The size of the ground state of a Coulomb potential with an exponential well, from energies alone

In the continuum in three dimensions, H = −½∇² + V(r) in atomic units, with V(r) = −1/r − 8e^(−0.25r). Without its wavefunction, bound the ground state's kinetic energy ⟨T⟩, ⟨r²⟩, ⟨1/r⟩, the density at the origin, and the polarizability α, defined by the second-order shift −½αF² under a potential Fz. Each gap is relative to the middle of its interval.

Bounds are rounded outwards (lower ones down, upper ones up), and the least transition energy Δ is rounded down. Gaps and other percentages come from the printed numbers.

Validated node counts give −6.773781 < E < −6.77378 for the ground state, and put the lowest p level above −5.075565. So every dipole transition costs at least Δ = 1.69821. The Thomas–Reiche–Kuhn sum Σ(Eₙ − E)|⟨n|z|0⟩|² = 0.5 then gives ⟨r²⟩ ≤ 1.5/Δ ≤ 0.88329 and ⟨T⟩ ≥ 3Δ/4 ≥ 1.2736 (Bertlmann–Martin).

For any f, the ground-state energy E(δ) of H + δf is concave in δ, with slope ⟨f⟩ at 0. So ⟨f⟩ lies between (E(δ) − E)/δ and (E − E(−δ))/δ, which need only lower bounds on E(±δ) and the upper bound on E. A numerical wavefunction was used to choose the size of δ, but any δ gives valid bounds.

For f = T, which changes the mass:
δ | E(δ) above | lower | E(−δ) above | upper | gap
0.1 | −6.6332 | 1.40 | −6.9318 | 1.59 | 13%
0.02 | −6.744398 | 1.469 | −6.803851 | 1.504 | 2.4%
0.004 | −6.767850 | 1.4825 | −6.779739 | 1.4898 | 0.49%

For f = r², H − δf is unbounded below, which gives no upper bound:
δ | E(δ) above | lower
0.2 | −6.61764 | 0.780
0.04 | −6.740938 | 0.821
0.008 | −6.767136 | 0.8305

For f = 1/r:
δ | E(δ) above | lower | E(−δ) above | upper | gap
0.1 | −6.60662 | 1.671 | −6.94700 | 1.733 | 3.6%
0.02 | −6.739871 | 1.695 | −6.807933 | 1.708 | 0.76%
0.004 | −6.766980 | 1.7000 | −6.780592 | 1.7030 | 0.18%

For f = V′ = 1/r² + 2e^(−0.25r):
δ | E(δ) above | lower | E(−δ) above | upper | gap
0.01 | −6.70699 | 6.67 | −6.84428 | 7.05 | 5.5%
0.002 | −6.760143 | 6.818 | −6.787567 | 6.894 | 1.1%
0.0004 | −6.771042 | 6.845 | −6.776526 | 6.865 | 0.29%

From ⟨T⟩ ≤ 1.4898, Heisenberg's inequality gives ⟨r²⟩ ≥ 1.125/⟨T⟩ ≥ 0.75513, and its Coulomb version gives ⟨1/r⟩ ≤ √(⟨T⟩/0.5) ≤ 1.7262. The first is exact for a Gaussian and the second for an exponential. At the uncertified true values, ⟨T⟩ ≈ 1.4861, ⟨r²⟩ ≈ 0.83312 and ⟨1/r⟩ ≈ 1.7015, these two inequalities miss by 9.1% and 1.3%, while the sum rule misses ⟨r²⟩ by 6.0% and ⟨T⟩ by 14%.

Altogether 0.8305 ≤ ⟨r²⟩ ≤ 0.88329. Since α = 2Σ|⟨n|z|0⟩|²/(Eₙ − E), Cauchy–Schwarz with the sum rule gives α ≥ ⟨r²⟩²/2.25 ≥ 0.306 (Kirkwood), and replacing each denominator by Δ gives α ≤ 2⟨r²⟩/(3Δ) ≤ 0.347. By Schwinger's identity, |ψ(0)|² = ⟨V′⟩/(2π) is between 1.0894 and 1.0926.

The same steps for other parameters, each with its own small δ:
- V = −1/r − 0.5e^(−0.25r) has Δ = 0.53104 and 0.3982 ≤ ⟨T⟩ ≤ 0.6065, so 1.854 ≤ ⟨r²⟩ ≤ 2.825, which miss the uncertified 2.3386 by 21% and 21%. Concavity gives ⟨r²⟩ ≥ 2.328, so 2.40 ≤ α ≤ 3.55.
- V = −1/r − 0.5e^(−r) has Δ = 0.51444 and 0.3858 ≤ ⟨T⟩ ≤ 0.6473, so 1.737 ≤ ⟨r²⟩ ≤ 2.916, which miss the uncertified 2.2398 by 22% and 30%. Concavity gives ⟨r²⟩ ≥ 2.215, so 2.18 ≤ α ≤ 3.78.
- V = −1/r − 2e^(−0.25r) has Δ = 0.85666 and 0.6424 ≤ ⟨T⟩ ≤ 0.8451, so 1.331 ≤ ⟨r²⟩ ≤ 1.751, which miss the uncertified 1.5665 by 15% and 12%. Concavity gives ⟨r²⟩ ≥ 1.560, so 1.08 ≤ α ≤ 1.37.
- V = −1/r − 2e^(−r) has Δ = 0.9637 and 0.7227 ≤ ⟨T⟩ ≤ 1.043, so 1.078 ≤ ⟨r²⟩ ≤ 1.557, which miss the uncertified 1.2982 by 17% and 20%. Concavity gives ⟨r²⟩ ≥ 1.290, so 0.739 ≤ α ≤ 1.08.
- V = −1/r − 8e^(−r) has Δ = 2.5228 and 1.892 ≤ ⟨T⟩ ≤ 2.281, so 0.4932 ≤ ⟨r²⟩ ≤ 0.5946, which miss the uncertified 0.54804 by 10% and 8.5%. Concavity gives ⟨r²⟩ ≥ 0.5460, so 0.132 ≤ α ≤ 0.158.